A one-dimensional cluster ABC with contact forces

The real line holds one particle A of mass 1, one particle B of mass 2 and one particle C of mass 1. H = Σpᵢ²/2mᵢ + Σgᵢⱼδ(xᵢ − xⱼ) over three pairs (ħ = 1), where g(AB) = −3, g(AC) = −1 and g(BC) = 0. Is ABC stable, and where is the bottom E of its spectrum?

Decimal bounds, including those on the margin of stability, are rounded outwards (lower ones down, upper ones up). Percentages come from the printed bounds.

A pair of reduced mass μ has the cusp exp(−κ|x|), with κ = −μg: κ(AB) = 3 × 2/3 = 2, κ(AC) = 1 × 1/2 = 1/2 and κ(BC) = 0 × 2/3 = 0. So AB is bound at −½ × 2 × 3 = −3 and AC is bound at −½ × 1/2 × 1 = −1/4.

Hall–Post: the internal kinetic energy is the sum of the pairs' relative ones with weights (mᵢ + mⱼ)/4, and each weight divides that pair's energy. That gives E ≥ −3/(3/4) − (1/4)/(1/2) = −9/2 = −4.5000.

Barta: E is at least the least Hψ/ψ of any positive ψ. The product ψ of the three cusps cancels every δ, and decays in each gap at the rate a = Σκ of the pairs spanning it. With vᵢ = −∂ᵢ ln ψ/mᵢ, the three orderings up to reflection have
ordering | a | v | Hψ/ψ = −Σ½mv² | probability
ABC | 5/2, 1/2 | −5/2, 1, 1/2 | −25/8 − 1 − 1/8 = −17/4 | 2/5
ACB | 5/2, 2 | −5/2, 1/2, 1 | −25/8 − 1/8 − 1 = −17/4 | 1/10
BAC | 2, 1/2 | −1, 3/2, 1/2 | −1 − 9/8 − 1/8 = −9/4 | 1/2
The least value, in ABC and ACB, proves E ≥ −17/4 = −4.2500. The probabilities go as 1/Πa, and averaging gives E ≤ −13/4 = −3.2500.

The v need not be a gradient. Squaring ∂ᵢ + mᵢvᵢ proves E ≥ −max Σ½mv² whenever the separation speeds of two neighbours, before and after their exchange, add up to at least −2g: 6 for AB, 2 for AC and 0 for BC. The optimum rounds to this, with v reversed and negated in mirror images.
ordering | v | Σ½mv²
ABC | −2.24, 0.83, 0.56 | 3.3545
ACB | −2.24, 0.56, 0.83 | 3.3545
BAC | −1.26, 1.67, 0.87 | 3.3605
In ABC, for instance, AB has 3.07 + 2.93 = 6 with BAC and BC has −0.27 + 0.27 = 0 with ACB. Hence E ≥ −3.3605.

For an upper bound, let the rate in a gap depend freely on the two groups that it separates: a = 2.3 for A–BC, 2.3 for B–AC and 0.65 for C–AB.
ordering | probability | v | Σ½mv² | contacts Σga
ABC | 0.4381 | −2.3, 0.825, 0.65 | 3.537 | −6.9
ACB | 0.1238 | −2.3, 0, 1.15 | 3.968 | −2.3
BAC | 0.4381 | −1.15, 1.65, 0.65 | 2.895 | −6.9 − 0.65 = −7.55
The unrounded entries give E ≤ −3.3062, and sums of 3, 8 and 24 such functions give −3.3171, −3.3235 and −3.3245 (0.60 s).

Against E ≤ −3.3245, relative gaps are 35% for Hall–Post, 28% for Barta and 0.97% for the unrounded v, whose bound is −3.3569 (10 ms). Uncertified, the optimum's multipliers (and the trial state) give probability 0.449 (0.438) to ABC, 0.398 (0.430) to BAC and 0.153 (0.132) to ACB, while ⟨δ⟩ is 2.01 (2.01) for AB, 0.68 (0.61) for AC and 0.51 (0.54) for BC.

Thresholds are −3 for C + AB, −1/4 for B + AC and 0 for A + BC. So ABC is stable, by at least 0.3245 and at most 0.3569, against C + AB.